Six strictly correlated electrons in an exponential dot with an exponential core

In the continuous plane, six electrons have a density ρ that is the sum of a part ∝ exp(−2r), holding 1, and a part ∝ exp(−0.4r), holding 5. Pairs at distance d repel with w = 1/d − 1/√(d² + 4). V is the least mean repulsion of any plan, a joint distribution of the 6 positions with density ρ.

Bounds on V are rounded outwards (lower ones down, upper ones up), and percentages come from the printed numbers unless stated otherwise.

A first bound uses only ∫r²ρ = 1·1.5 + 5·37.5 = 189. As Σ_{i<j} d² = 6Σ|r_i|² − |Σr_i|², the mean d² of the 15 pairs is at most (2/5)·189 = 75.6, and since w is falling and convex in d², V is at least 15 times w at that d²: V ≥ 0.043.

Upper bounds. The mean number N(r) within r is 1, 2, … at r = 1.09, 2.16, 3.45, 5.06, 7.49. Cut ρ into 2400 thin annuli of equal weight, deal them into 400 equally likely configurations, optimize each one's angles and rotate it at random. Placing electrons at N(r) = t, 1 + t, 2 + t, … for 0 < t < 1 gives V ≤ 0.34631, the zigzag t, 2 − t, 2 + t, 4 − t, 4 + t, … gives 0.30762, and annealing the deal gives 0.30551 (7 s).

Lower bounds. Suppose w ≥ g = u(r) + u(r′) + Σ_{l≤L} K_l(r, r′) cos lθ at all radii and mutual angles θ, where each kernel K_l is positive semidefinite. Summed over all pairs and self-pairs, its term is a sum of squared multipole moments, which average at least those of ρ (zero for l > 0). So V ≥ 5∫ρu + ½∬ρρK₀ − ½Σ∫ρK_l(r, r). A semidefinite program finds g in 18 radial splines, and interval arithmetic checks it everywhere, lowering it slightly where needed. Gaps to the best plan are relative to its repulsion:
L | unknowns | V ≥ | gap | time | g at r = r′ = 3.5
0 | 171 | 0.22550 | 26% | 6 s | 0.00550
1 | 342 | 0.29839 | 2.3% | 9 s | 0.01259 + 0.00860 cos θ
2 | 513 | 0.30449 | 0.33% | 12 s | 0.01817 + 0.01651 cos θ + 0.00384 cos 2θ
3 | 684 | 0.30453 | 0.32% | 16 s | 0.01817 + 0.01649 cos θ + 0.00386 cos 2θ + 0.00005 cos 3θ
4 | 855 | 0.30460 | 0.30% | 20 s | 0.01816 + 0.01659 cos θ + 0.00393 cos 2θ + 0.00009 cos 3θ + 0.00008 cos 4θ
6 | 1197 | 0.30471 | 0.26% | 31 s | 0.01828 + 0.01663 cos θ + 0.00391 cos 2θ + 0.00003 cos 3θ + 0.00012 cos 4θ + 0.00016 cos 5θ
8 | 1539 | 0.30472 | 0.26% | 28 s | 0.01827 + 0.01659 cos θ + 0.00390 cos 2θ + 0.00003 cos 3θ + 0.00011 cos 4θ + 0.00015 cos 5θ + 0.00001 cos 6θ + 0.00001 cos 7θ
Terms of g under 0.000005 in size are left out.

So 0.30472 ≤ V ≤ 0.30551. What follows is uncertified. In the best plan, multipole fluctuations account for 34% of the unrounded gap (l = 0), 14% (l = 1), 9% (l = 2) and 2% (l = 4). The rest is any other l, w − g on the plan's pairs, and discretization.

The bound's derivative approximates the Kantorovich potential v = δV/δρ; a trap −v would balance the repulsion. The last three columns are averages over the best plan, for an electron at r and for the count within r:
r | N(r) | ρ | v − v(13) | outward force | distance to nearest neighbour | count's variance
0.35 | 0.20 | 0.43 | 0.453 | 0.10 | 2.4 | 0.16
0.73 | 0.60 | 0.24 | 0.407 | 0.14 | 2.1 | 0.24
1.2 | 1.11 | 0.14 | 0.334 | 0.16 | 2.1 | 0.18
1.8 | 1.69 | 0.079 | 0.243 | 0.14 | 2.3 | 0.41
2.4 | 2.20 | 0.054 | 0.172 | 0.10 | 2.6 | 0.23
3.1 | 2.74 | 0.038 | 0.116 | 0.063 | 3.1 | 0.37
3.8 | 3.24 | 0.028 | 0.0798 | 0.040 | 3.9 | 0.18
4.7 | 3.80 | 0.019 | 0.0518 | 0.024 | 4.5 | 0.16
5.7 | 4.32 | 0.013 | 0.0333 | 0.015 | 5.2 | 0.40
7.1 | 4.88 | 0.0074 | 0.0182 | 0.0077 | 6.2 | 0.14
9.1 | 5.39 | 0.0033 | 0.00743 | 0.0034 | 7.9 | 0.33
13 | 5.83 | 0.00070 | 0 | 0.00091 | 11 | 0.14

How closely the rounded series for g follow w at r = r′ = 3.5 (rounded and not yet lowered, they can slightly exceed it):
θ | w | L = 1 | L = 2 | L = 4 | L = 8
15° | 0.63968 | 0.02090 | 0.03744 | 0.03769 | 0.03778
30° | 0.18139 | 0.02004 | 0.03439 | 0.03445 | 0.03438
45° | 0.07417 | 0.01867 | 0.02984 | 0.02975 | 0.02977
60° | 0.03764 | 0.01689 | 0.02451 | 0.02436 | 0.02462
75° | 0.02223 | 0.01482 | 0.01912 | 0.01903 | 0.01936
90° | 0.01471 | 0.01259 | 0.01433 | 0.01431 | 0.01447
105° | 0.01065 | 0.01036 | 0.01057 | 0.01057 | 0.01054
120° | 0.00831 | 0.00829 | 0.00800 | 0.00795 | 0.00793
150° | 0.00607 | 0.00514 | 0.00579 | 0.00572 | 0.00593
180° | 0.00550 | 0.00399 | 0.00550 | 0.00549 | 0.00551

Each program's dual is a relaxed pair distribution. In any plan 6 + 2⟨Σ_{i<j} cos lθ⟩ is a mean square, but these distributions need to keep it nonnegative only for l ≤ L:
l | L = 1 | L = 2 | L = 4 | L = 8 | plan
1 | 0.8 | 0.1 | 0.1 | 0.1 | 0.2
2 | −16 | 4 | 3 | 3 | 3
3 | 16 | −1.4 | 1.1 | 1.2 | 0.4
4 | 20 | 20 | 18 | 17 | 20
5 | −6 | −5 | 0.1 | 1.5 | 1.8
6 | 3.0 | 8 | 8 | 5 | 8

Some of the plan's configurations, as radii and angles from the outermost, with their repulsion before rounding:
13 at 0°, 7.5 at 174°, 3.1 at 246°, 3.0 at 102°, 2.2 at 354°, 0.23 at 178°: repulsion 0.289
12 at 0°, 5.0 at 150°, 4.7 at 234°, 2.4 at 64°, 2.0 at 320°, 0.45 at 180°: repulsion 0.309
9.9 at 0°, 5.4 at 139°, 5.2 at 227°, 2.0 at 56°, 1.9 at 310°, 0.64 at 181°: repulsion 0.325
8.2 at 0°, 6.3 at 177°, 4.0 at 265°, 3.3 at 90°, 1.3 at 354°, 0.82 at 182°: repulsion 0.301
7.3 at 0°, 7.1 at 179°, 3.8 at 269°, 3.6 at 90°, 1.1 at 358°, 1.0 at 181°: repulsion 0.300